An exciton moving across a magnetic field

An electron and a hole with mass ratio m_h/m_e = 1 have pseudomomentum K = 4 across a field B = 4, which puts their guiding centres K/B = 1 apart. In units with reduced mass and Coulomb coupling 1, their relative motion has H = ½p² + 2(x − 1)² + 2y² − 1/r. Enclose E, the lowest level with even parity under y → −y and even parity under z → −z, in the 3D continuum.

Bounds, including intermediate ones, are rounded outwards (lower ones down, upper ones up). Gaps and percentages come from the printed numbers.

Expanded, H = H₀ − 1/r with H₀ = ½p² + 2ρ² − 4x + 2, where ρ² = x² + y². Its normal modes have Ω = 2 along x; Ω = 2 along y, and motion along z is free. So its spectrum in the sector starts at E₀ = 2.

Dropping the harmonic terms leaves the Coulomb level n = 1, so E ≥ −1/2. Giving 0.285p² to the attraction puts its level n = 1 at −0.5/0.57. Then H₀ − 0.285p² starts at 2·√0.43 ≥ 1.3114. Together, E ≥ 0.4342. From above, the trial function e^(−λr) with nℓ, abs(m) = 1s, 0 has ⟨H⟩ = 0.5λ² − λ + 2 + 4/λ², and λ = 2 gives E ≤ 3.

To prove E ≥ ε, show that H − ε has no negative eigenvalue. For a share t of the kinetic energy, write H − ε = [t(p² + λ²)/2 − 1/r] + W. The bracket is diagonal in the Sturmians, which are Coulomb functions with the common exponent λ and ⟨1/r⟩ = 1. Its entries are tλn − 1, with n = radial nodes + ℓ + 1, so only the first few are negative. If W ≥ 0, then W ≥ WP(PWP)⁻¹PW for any projector P (Aronszajn), and with P on a few Sturmians that leaves a finite matrix. For one function φ, with w = ⟨s, Wφ⟩ on each Sturmian s, the determinant changes sign, so that one negative eigenvalue is lifted, if ⟨φ, Wφ⟩ + Σw²/(tλn − 1) < 0. Sturmians left out of a table have w = 0.

Take t = 0.26, λ = 2.5 and ε = 0.9. Then H₀ − 0.13p² starts at 2·√0.74 ≥ 1.7204. That is at least ε + tλ²/2 = 1.7125, so W ≥ 0. For the single Sturmian φ with nℓ, abs(m) = 1s, 0,
  Wφ = [1.85/r − 2.025 + 2ρ² − 4x]φ.
The table has each operator's element between s and φ at λ = 1. By scaling, w is their sum with the weights −2.025/2.5 = −0.81, 2/2.5³ = 0.128 and −4/2.5² = −0.64, plus 1.85 for s = φ.
s (nℓ, abs(m)) | overlap | ρ² | x | w | tλn − 1 | w²/(tλn − 1)
1s, 0 | 1 | 2 | 0 | 1.296 | −0.35 | −4.799
2s, 0 | −√2/2 | −3√2 | 0 | 0.02970 | 0.3 | 0.0029
2p, 1 | 0 | 0 | −√2 | 0.9051 | 0.3 | 2.731
3s, 0 | 0 | 2√3 | 0 | 0.4434 | 0.95 | 0.2070
3p, 1 | 0 | 0 | √2/2 | −0.4525 | 0.95 | 0.2155
3d, 0 | 0 | −√6 | 0 | −0.3135 | 0.95 | 0.1035
4s, 0 | 0 | −1 | 0 | −0.1280 | 1.6 | 0.010
4d, 0 | 0 | 1 | 0 | 0.1280 | 1.6 | 0.010
The last column and ⟨φ, Wφ⟩ = 1.296 add up to −0.22 < 0. That lifts the bracket's only negative entry, so E ≥ 0.9.

A mixture φ = Σ c·s does better, at t = 0.21, λ = 2.5 and ε = 1.05. Then H₀ − 0.105p² starts at 2·√0.79 ≥ 1.7776. That covers ε + tλ²/2 = 1.70625. With ⟨X⟩ for ⟨s, Xφ⟩ at λ = 2.5,
  w = ⟨s, Wφ⟩ = 1.975·n·c − 2.175⟨1⟩ + 2⟨ρ²⟩ − 4⟨x⟩.
s (nℓ, abs(m)) | c | ⟨1⟩ | ⟨ρ²⟩ | ⟨x⟩ | w | tλn − 1 | w²/(tλn − 1)
1s, 0 | 20 | 8.849 | 3.375 | 1.358 | 21.57 | −0.475 | −979.5
2s, 0 | −3 | −8.05685 | −8.11858 | −2.88000 | 0.9565 | 0.05 | 18.30
2p, 1 | −6 | −4.8000 | −4.6080 | −5.9655 | 1.386 | 0.05 | 38.42
3s, 0 | 0 | 1.4697 | 8.1965 | 2.3515 | 3.790 | 0.575 | 24.98
3p, 1 | 0 | 2.4000 | 6.9120 | 4.1827 | −8.127 | 0.575 | 114.9
3d, 2 | 0 | 0 | 0 | 2.880 | −11.52 | 0.575 | 230.8
3d, 0 | 0 | 0 | −4.7981 | −1.6628 | −2.945 | 0.575 | 15.08
4s, 0 | 0 | 0 | −3.724 | −0.6788 | −4.733 | 1.1 | 20.36
4p, 1 | 0 | 0 | −4.372 | −0.7589 | −5.708 | 1.1 | 29.62
4d, 2 | 0 | 0 | 0 | −1.176 | 4.704 | 1.1 | 20.12
4d, 0 | 0 | 0 | 2.909 | 0.6788 | 3.103 | 1.1 | 8.753
4f, 1 | 0 | 0 | 2.380 | 0 | 4.760 | 1.1 | 20.60
5s, 0 | 0 | 0 | 0.6072 | 0 | 1.214 | 1.625 | 0.91
5p, 1 | 0 | 0 | 1.030 | 0 | 2.060 | 1.625 | 2.6
5d, 0 | 0 | 0 | −0.5080 | 0 | −1.016 | 1.625 | 0.64
5f, 1 | 0 | 0 | −0.8413 | 0 | −1.683 | 1.625 | 1.7
Here Σ cw = 420.2 and the last column sums to −431.7. Their total is negative, so E ≥ 1.05.

Now P takes all Sturmians with n ≤ N. The upper bound is Rayleigh–Ritz's in the same shells, with its own λ, and both are checked in interval arithmetic.
N | functions | λ | t | lower | upper | gap/binding | seconds, given λ
1 | 1 | 2.7 | 0.23 | 0.91 | 3.0 | 2.8 | 0.01
2 | 3 | 2.5 | 0.214 | 1.10 | 1.78 | 0.91 | 0.02
3 | 7 | 3 | 0.152 | 1.155 | 1.48 | 0.43 | 0.02
5 | 22 | 3 | 0.142 | 1.213 | 1.291 | 0.10 | 0.02
7 | 50 | 3 | 0.138 | 1.235 | 1.2579 | 0.031 | 0.04
10 | 125 | 4 | 0.083 | 1.2467 | 1.2507 | 0.0053 | 0.06
14 | 308 | 4 | 0.083 | 1.24909 | 1.24943 | 4.5e-4 | 0.3
17 | 525 | 4 | 0.083 | 1.249282 | 1.249347 | 8.7e-5 | 0.9
The binding energy obeys 0.750653 ≤ E₀ − E ≤ 0.750718, and relative gaps use its lower end. The earlier lower bounds fall short of the best upper one by 233% (free atom), 109% (shared kinetic energy), 47% (one-function projection) and 27% (mixture).

Keeping only the lowest angular momenta, at N = 14 and the same λ, with t searched afresh:
max ℓ | its weight in ψ at N = 17 (uncertified) | lower | upper
0 | 0.5343 | 0.73 | 2.9
1 | 0.3345 | 1.09 | 1.66
2 | 0.0781 | 1.170 | 1.39
3 | 0.0362 | 1.204 | 1.306
4 | 0.0094 | 1.225 | 1.274

The best Ritz function's moments (uncertified), with the first trial's in brackets, are ⟨1/r⟩ ≈ 0.994 (2.00), ⟨x²⟩ ≈ 0.960 (0.250), ⟨y²⟩ ≈ 0.228 (0.250), ⟨z²⟩ ≈ 0.916 (0.250) and ⟨x⟩ ≈ 0.834 (0).

Varying K/B, which leaves E₀ the same:
K/B | binding at least | at most
0.1 | 1.27330 | 1.27332
0.6 | 1.03986 | 1.03991
1 | 0.75065 | 0.75072
1.3 | 0.5819 | 0.5836

The sector's lowest level of H + gx is concave in g, and its slope is the mean ⟨x⟩. So the chords between lower bounds at ±g and E ≤ 1.249347 enclose that mean.
g | lower at g | lower at −g | mean ≥ | ≤
1 | 1.944718 | 0.268854 | 0.69 | 0.99
0.1 | 1.331241 | 1.164442 | 0.818 | 0.850
0.01 | 1.257606 | 1.240929 | 0.825 | 0.842
The exciton's velocity is dE/dK = 1·(1 − ⟨x⟩), so 0.158 ≤ dE/dK ≤ 0.175, against 1 without the field.